Casimir bounds for spins 1 on a triangulated polyhedron with 9 vertices

All 9 sites have spin s = 1. H = Σ J Sᵢ·Sⱼ over 21 bonds:
J = 4 on 1–2, 1–6, 1–9, 2–4, 2–9, 3–4, 3–5, 3–6, 4–5, 4–8, 5–6, 6–7, 7–8, 7–9, 8–9
J = 1 on 1–3, 2–3, 4–9, 5–7, 5–8, 6–9
Bound E₀, the lowest of its 19,683 energies, by splitting H into solvable pieces.

Bounds are rounded outwards (lower ones down, upper ones up). Gaps, the slack and its shares come from the printed numbers.

If H is a sum of pieces, E₀ is at least the sum of their lowest eigenvalues. S(A) sums the spins on the sites A, so S(A)² = Σ s(s+1) + 2Σ Sᵢ·Sⱼ. Two such spins of sizes a and b, coupled to c (written a ⊗ b → c), have S(A)·S(B) = [c(c+1) − a(a+1) − b(b+1)]/2. Images are under the 4 symmetries generated by (1 2)(4 6)(7 8) and (1 7)(2 8)(3 5).

Minimizing each bond, E₀ ≥ −15×4×1×(1 + 1) − 6×1×(1 + 1) = −132. That would need S₉·S(1,2,4,6,7,8) = −6×2 = −12, below its minimum −7.

A star is a site with some of its neighbours. A linear program shares the couplings among stars:
  S₉·S(1,2,4,7,8) ≥ −1×(5 + 1) = −6; likewise S₉·S(1,2,6,7,8)
  S₃·S(1,4,5,6) ≥ −1×(4 + 1) = −5; likewise S₃·S(2,4,5,6), S₅·S(3,4,6,7) and S₅·S(3,4,6,8)
  2 S₄·S(2,3,5,8) ≥ −2×1×(4 + 1) = −10; likewise S₆·S(1,3,5,7)
  2 S₁·S(2,6,9) ≥ −2×1×(3 + 1) = −8; likewise S₂·S(1,4,9), S₇·S(6,8,9) and S₈·S(4,7,9)
Pairs in several pieces get their full J: 2×2 = 4 on 1–2, 1–6; 2 + 2×1 = 4 on 1–9, 3–4; 4×1 = 4 on 3–5 (and pairs equivalent by symmetry). So E₀ ≥ −2×6 − 4×5 − 2×10 − 4×8 = −84. No weights do better: ⟨Sᵢ·Sⱼ⟩ = −1.75 on 1–2, 7–8; −1 on 1–3, 1–6, 2–3, 2–4, 3–5, 4–8, 4–9, 5–7, 5–8, 6–7, 6–9; −1.25 on 1–9, 2–9, 7–9, 8–9; −1.5 on 3–4, 3–6, 4–5, 5–6 obeys all such inequalities at this energy. But it makes S(1,2,9)² = 6 + 2×(−1.75 − 2×1.25) = −2.5, below its minimum 0.

Adding triangles:
  S₄·S(2,3,8) ≥ −1×(3 + 1) = −4; likewise S₄·S(2,5,8), S₆·S(1,3,7) and S₆·S(1,5,7)
  0.25 S₁·S(2,6) ≥ −0.25×1×(2 + 1) = −0.75; likewise S₂·S(1,4), S₇·S(6,8) and S₈·S(4,7)
  1.75 S(1,2,9)² ≥ 0; likewise S(7,8,9)²
  0.5 S(1,3,6)² ≥ 0; likewise S(2,3,4)², S(4,5,8)² and S(5,6,7)²
  0.25 S(1,6,9)² ≥ 0; likewise S(2,4,9)², S(4,8,9)² and S(6,7,9)²
  S(3,4,5)² ≥ 0; likewise S(3,5,6)²
  0.25 S₄·S(2,8) ≥ −0.25×1×(2 + 1) = −0.75; likewise S₆·S(1,7)
Pairs in several pieces get their full J: 3.5 + 2×0.25 = 4 on 1–2; 3×1 + 0.5 + 2×0.25 = 4 on 1–6; 3.5 + 0.5 = 4 on 1–9; 2 + 2×1 = 4 on 3–4; 2×2 = 4 on 3–5; 2×0.5 = 1 on 4–9 (and pairs equivalent by symmetry). Subtract the squares' s(s+1) terms, 25.5×2 = 51. So E₀ ≥ −4×4 − 4×0.75 − 2×0.75 − 51 = −71.5. Bicliques such as S(3,9)·S(1,2,4,6) gain nothing.

S(A)², S(B)² and S(A)·S(B) commute, so mixed pieces are solvable too, bonded or not:
  −0.3 S₁·S(4,5,7,8) + 0.075 S(4,5,7,8)² is least at 1 ⊗ 2 → 3: −0.3×2 + 0.075×6 = −0.15 [4 images]
  −0.3 S(1,2)·S(5,7,8) + 0.2 S(1,2)² + 0.05 S(5,7,8)² is least at 2 ⊗ 3 → 5: −0.3×6 + 0.2×6 + 0.05×12 = 0 [2 images]
  −0.35 S(1,7)·S(3,4,5) − 0.475 S(1,7)² + 0.35 S(3,4,5)² is least at 2 ⊗ 1 → 3: −0.35×2 − 0.475×6 + 0.35×2 = −2.85 [2 images]
  2.85 S₄·S(2,3,5,8) + 0.475 S(2,3,5,8)² is least at 1 ⊗ 3 → 2: 2.85×(−4) + 0.475×12 = −5.7 [2 images]
  2.5 S₉·S(1,2,7,8) + 0.6 S(1,2,7,8)² is least at 1 ⊗ 2 → 1: 2.5×(−3) + 0.6×6 = −3.9
  S₁·S(2,6,9) + 0.25 S(2,6,9)² is least at 1 ⊗ 2 → 1: (−3) + 0.25×6 = −1.5 [4 images]
  0.3 S(3,5)·S(4,6) + 0.35 S(3,5)² is least at 1 ⊗ 2 → 1: 0.3×(−3) + 0.35×2 = −0.2
Pairs in several pieces get their full J: 1.2 + 2×1 + 0.4 + 2×0.15 + 0.1 = 4 on 1–2; 0.95 + 2×0.15 + 0.1 − 0.35 = 1 on 1–3; 0.5 + 0.15 − 0.3 − 0.35 = 0 on 1–4; 0.95 − 2×0.3 − 0.35 = 0 on 1–5; 2.85 + 1 + 0.15 = 4 on 1–6; 1.2 + 0.95 − 4×0.3 − 0.95 = 0 on 1–7; 1.2 − 4×0.3 = 0 on 1–8; 2.5 + 1 + 0.5 = 4 on 1–9; 2.85 + 0.7 + 0.3 + 0.15 = 4 on 3–4; 2×0.95 + 3×0.7 = 4 on 3–5; 2×0.5 = 1 on 4–9 (and pairs equivalent by symmetry). Subtract the squares' s(s+1) terms, 12.4×2 = 24.8. So E₀ ≥ −4×0.15 − 2×2.85 − 2×5.7 − 3.9 − 4×1.5 − 0.2 − 24.8 = −52.6.

Any state's mean energy bounds E₀ from above. A collinear state with 4, 6, 9 down frustrates 1–2, 1–3, 2–3, 3–5, 4–9, 5–7, 5–8, 6–9, 7–8 and gives −12×4 + 6×1 + 3×4 = −30. In a coupled state Sᵢ acts as gᵢS(A) (projection theorem), with g = 1 at first. Joining A to B adds the energy K times the product S(A)·S(B), where K = Σ J gᵢgⱼ over the bonds between them:
  Align S(1,7) to 2: g = 1/2.
  Align S(2,8) to 2: g = 1/2.
  S₃ with S₅, 1 ⊗ 1 → 0: product (0 − 2 − 2)/2 = −2, K = 4, energy −8.
  S(1,7) with S₆, 2 ⊗ 1 → 1: product (2 − 6 − 2)/2 = −3, K = 2×4×(1/2) = 4, energy −12; g scales by (6 − 3)/2 = 3/2 and −1/2.
  S(1,6,7) with S₉, 1 ⊗ 1 → 1: product (2 − 2 − 2)/2 = −1, K = 2×4×(3/4) + 1×(−1/2) = 5.5, energy −5.5; g scales by 1/2 and 1/2.
  S(2,8) with S₄, 2 ⊗ 1 → 1: product (2 − 6 − 2)/2 = −3, K = 2×4×(1/2) = 4, energy −12; g scales by (6 − 3)/2 = 3/2 and −1/2.
  S(1,6,7,9) with S(2,4,8), 1 ⊗ 1 → 0: product (0 − 2 − 2)/2 = −2, K = 2×4×(3/8)×(3/4) + 2×4×(1/2)×(3/4) + 1×(−1/2)×(1/2) = 5, energy −10.
So E₀ ≤ −8 − 2×12 − 5.5 − 10 = −47.5, with S = 0.

method | certified E₀ | relative gap to −48.460
21 bonds | ≥ −132.000 | 172%
+ 205 stars | ≥ −84.000 | 73%
+ 14 triangles | ≥ −71.500 | 48%
+ 42 bicliques | ≥ −71.500 | 48%
16 pieces as above | ≥ −52.600 | 8.5%
best mixed pieces found (0.2 s) | ≥ −52.265 | 7.9%
SDP, ⟨O†O⟩ ≥ 0 for O linear in the spins (13 moments, <0.1 s) | ≥ −66.189 | 37%
SDP, O quadratic (204 moments, 0.1 s) | ≥ −50.222 | 3.6%
collinear | ≤ −30.000 | 38%
coupled | ≤ −47.500 | 2.0%
diagonalization (blocks ≤ 750, 0.5 s) | −48.461 to −48.460 | 0

Uncertified ⟨Sᵢ·Sⱼ⟩, averaged over images, in the ground state (coupled state in brackets): −0.775 (−0.563) on 1–2, −0.111 (0.000) on 1–3, −1.453 (−1.500) on 1–6, −0.711 (−0.750) on 1–9, −0.010 (0.000) on 3–4, −1.975 (−2.000) on 3–5, 0.430 (0.500) on 4–9. The last split's slack, −48.46 + 52.6 = 4.14, divides among its pieces by how far their means in that state (from unrounded correlations) exceed their minima:
piece | mean | minimum | share with images
−0.35 S(1,7)·S(3,4,5) − 0.475 S(1,7)² + 0.35 S(3,4,5)² | −2.45 | −2.85 | 19%
−0.3 S(1,2)·S(5,7,8) + 0.2 S(1,2)² + 0.05 S(5,7,8)² | 0.38 | 0 | 18%
S₁·S(2,6,9) + 0.25 S(2,6,9)² | −1.313 | −1.5 | 18%
2.5 S₉·S(1,2,7,8) + 0.6 S(1,2,7,8)² | −3.20 | −3.9 | 17%
−0.3 S₁·S(4,5,7,8) + 0.075 S(4,5,7,8)² | −0.004 | −0.15 | 14%
2.85 S₄·S(2,3,5,8) + 0.475 S(2,3,5,8)² | −5.53 | −5.7 | 8%
0.3 S(3,5)·S(4,6) + 0.35 S(3,5)² | 0.01 | −0.2 | 5%
Rounding makes the shares total 99%.

Diagonalization finds S = 0 for the ground state. It puts other total spins, led by 1, above −47.955, so at least 0.505 higher.